Moment hierarchy for the spin-1/2 XY model on a bond-depleted face-centred cubic lattice, J = (0.2, 1, 0.3)

Spins 1/2 with Pauli matrices X, Y, Z sit on an infinite face-centred cubic lattice with 1/6 of its bonds removed. Its 3D cell has four sites (A1 to A4), and A2(−1,0,0) is A2 shifted by (−1,0,0) cells. Each cell's 20 bonds form three symmetry classes:
class 1, J₁ = 0.2: A1–A2, A1–A2(−1,0,0), A1–A2(0,1,0), A1–A2(−1,1,0), A3–A4, A3–A4(1,0,0), A3–A4(0,−1,0), A3–A4(1,−1,0) (making sheets)
class 2, J₂ = 1: A1–A3, A1–A3(−1,1,0), A2–A4(1,0,1), A2–A4(0,−1,1) (making chains)
class 3, J₃ = 0.3: A1–A1(1,0,0), A1–A1(0,1,0), A2–A2(1,0,0), A2–A2(0,1,0), A3–A3(1,0,0), A3–A3(0,1,0), A4–A4(1,0,0), A4–A4(0,1,0) (making sheets)
H = Σ J (XᵢXⱼ + YᵢYⱼ) counts each bond once. Bound the ground-state energy per site, e.

Bounds and proved ranges are rounded outwards (lower ends down, upper ends up). Gaps and percentages come from the printed numbers.

Let t₁, t₂, t₃ be the means of ⟨XX + YY⟩ over each class. Then e = 0.4 t₁ + t₂ + 0.6 t₃. Averaged over spin rotations about z, a bond has ⟨XX⟩ = ⟨YY⟩ = t/2. Squares give a first bound. Products are symmetrized, so that anticommuting strings cancel, and a string outside H is bounded by ±1.
Call A1 site 0 and A2, A2(−1,0,0), A2(0,1,0), A2(−1,1,0), A3, A3(−1,1,0), A1(1,0,0), A1(−1,0,0), A1(0,1,0), A1(0,−1,0) sites 1 to 10, with T₁ = X₀X₁+X₀X₂+X₀X₃+X₀X₄+Y₀Y₁+Y₀Y₂+Y₀Y₃+Y₀Y₄, T₂ = X₀X₅+X₀X₆+Y₀Y₅+Y₀Y₆ and T₃ = X₀X₇+X₀X₈+X₀X₉+X₀X₁₀+Y₀Y₇+Y₀Y₈+Y₀Y₉+Y₀Y₁₀. For V = 5.3 + 0.2 T₁ + T₂ + 0.3 T₃,
  0 ≤ V² = 28.09 + 2.12 T₁ + 10.6 T₂ + 3.18 T₃ + 0.04 T₁² + 0.4 T₁T₂ + 0.12 T₁T₃ + T₂² + 0.6 T₂T₃ + 0.09 T₃².
On average T₁ = 4t₁, T₂ = 2t₂, T₃ = 4t₃, T₁² ≤ 24 + 8t₃, T₁T₂ ≤ 16, T₁T₃ ≤ 16 + 8t₁, T₂² ≤ 12, T₂T₃ ≤ 16 and T₃² ≤ 40, so 9.44 t₁ + 21.2 t₂ + 13.04 t₃ ≥ −62.57.
Multiplying by 0.04237 gives e ≥ −2.6511 + R, with the remainder R = 0.00003 t₁ + 0.10176 t₂ + 0.0475 t₃ (rounded away from zero). Since t₁ ≥ −2, t₂ ≥ −2 and t₃ ≥ −2, R ≥ −0.29858. So e ≥ −2.9497.

Any state bounds e from above. These repeat a unit along the given cell vectors, perhaps with commuting or disjoint gates on top, so that interval arithmetic can evaluate them on the infinite lattice.
optimized unit | repeated by | e ≤
eight unentangled spins | (1,1,0) (1,−1,0) (0,0,1) | −1.6 + 10⁻⁶
eight spins with 40 commuting gates exp(−iθSᶻSᶻ), one a bond, in local axes | (1,1,0) (1,−1,0) (0,0,1) | −1.7277
one 16-site cluster | (2,0,0) (0,2,0) (0,0,1) | −1.6964
one 16-site cluster joined by four 4-site gates | (2,0,0) (0,2,0) (0,0,1) | −1.7275

The matrix ⟨P†Q⟩ over any list of operators is positive semidefinite in every state. A ground state averaged over symmetries keeps its energy, so entries can be equated under translations and 16 point operations, and many vanish or coincide by spin symmetries and time reversal. Optimizing over the remaining entries, or moments, is a semidefinite program, whose dual certificate is verified in interval arithmetic. The list is centred on A1, with 1 included, and reach is the sum of an operator's sites' distances from the centre, in bonds. For example, with A1, A2, A3, A1(1,0,0) as sites 0 to 3, the matrix's real part includes
P \ Q | X₀ | X₁ | X₂ | iZ₀Y₂ | iZ₀Y₃
X₀ | 1 | (1/2)t₁ | (1/2)t₂ | (1/2)t₂ | (1/2)t₃
X₁ | (1/2)t₁ | 1 | ⟨X₁X₂⟩ | 0 | 0
X₂ | (1/2)t₂ | ⟨X₁X₂⟩ | 1 | −⟨Z₀Z₂⟩ | 0
iZ₀Y₂ | (1/2)t₂ | 0 | −⟨Z₀Z₂⟩ | 1 | ⟨Y₂Y₃⟩
iZ₀Y₃ | (1/2)t₃ | 0 | 0 | ⟨Y₂Y₃⟩ | 1

rung | operators added (how many) | moments | e ≥ | relative gap to −1.7277 | uncertified t₁, t₂, t₃ | seconds
1 | X, Y, Z to reach 1 (33); H's own bond strings to reach 1 (20) | 24 | −2.2725 | 32% | −0.05, −1.41, −1.40 | <0.1
2 | X, Y, Z to reach 3 (381); H's own bond strings to reach 3 (176) | 918 | −2.2721 | 32% | −0.05, −1.41, −1.40 | 1
3 | other Pauli strings on bonds to reach 2 (154) | 1291 | −1.8249 | 5.6% | −0.04, −1.23, −0.96 | 2
4 | H's own bond strings to reach 4 (284) | 1873 | −1.8249 | 5.6% | −0.04, −1.23, −0.96 | 4

Starting from rung 3's −1.8249, each group of operators is either dropped or extended by one shell:
operators | e ≥ if dropped | next reach (how many) | moments | e ≥ if extended
X, Y, Z | −1.9798 | not run | – | –
H's own bond strings | −1.8249 | 4 (284) | 1873 | −1.8249
other Pauli strings on bonds | −2.2721 | not run | – | –
Dropping other Pauli strings on bonds costs most, 0.4472 or 460% of that rung's gap.

Rung 3 raises the −2.9497 worked out above to −1.8249, with a separate certificate that isn't printed. So −1.8249 ≤ e ≤ −1.7277, which is 0.1277 to 0.2249 below the unentangled state's −1.6. Minimizing and maximizing a mean under rung 3 and e ≤ −1.7277 bounds it too.
symmetry-averaged mean | rung 4, uncertified | best trial state | proved range
t₁ | −0.044 | −0.022 | −0.233 to 0.103
t₂ | −1.231 | −1.151 | −1.332 to −1.044
t₃ | −0.960 | −0.946 | −1.119 to −0.583
XX on A1–A3(−1,0,0) (2 steps) | 0.481 | not run | 0.269 to 0.619
XX on A1–A4 (2 steps) | 0.014 | not run | −0.254 to 0.285
XX on A1–A3(−2,0,0) (3 steps) | −0.462 | not run | −0.606 to −0.043
XX on A1–A4(1,1,0) (3 steps) | −0.005 | not run | not run

At other values of J₁, rung 3 and a state with commuting gates, its repeating unit and angles chosen afresh for each row, give these bounds, beside the rung's uncertified means:
J₁ | e ≥ | e ≤ | relative gap | t₁ | t₂ | t₃ | XX on A1–A3(−1,0,0)
−0.4 | −1.8508 | −1.7409 | 6.3% | 0.09 | −1.23 | −0.92 | 0.46
−0.2 | −1.8249 | −1.7277 | 5.6% | 0.04 | −1.23 | −0.96 | 0.48
0 | −1.8157 | −1.7234 | 5.4% | 0.00 | −1.23 | −0.97 | 0.48
0.4 | −1.8508 | −1.7409 | 6.3% | −0.09 | −1.23 | −0.92 | 0.46
0.6 | −1.9206 | −1.7694 | 8.5% | −0.48 | −1.22 | −0.21 | 0.11
1 | −2.6829 | −2.5800 | 4.0% | −1.05 | −1.10 | 0.87 | −0.45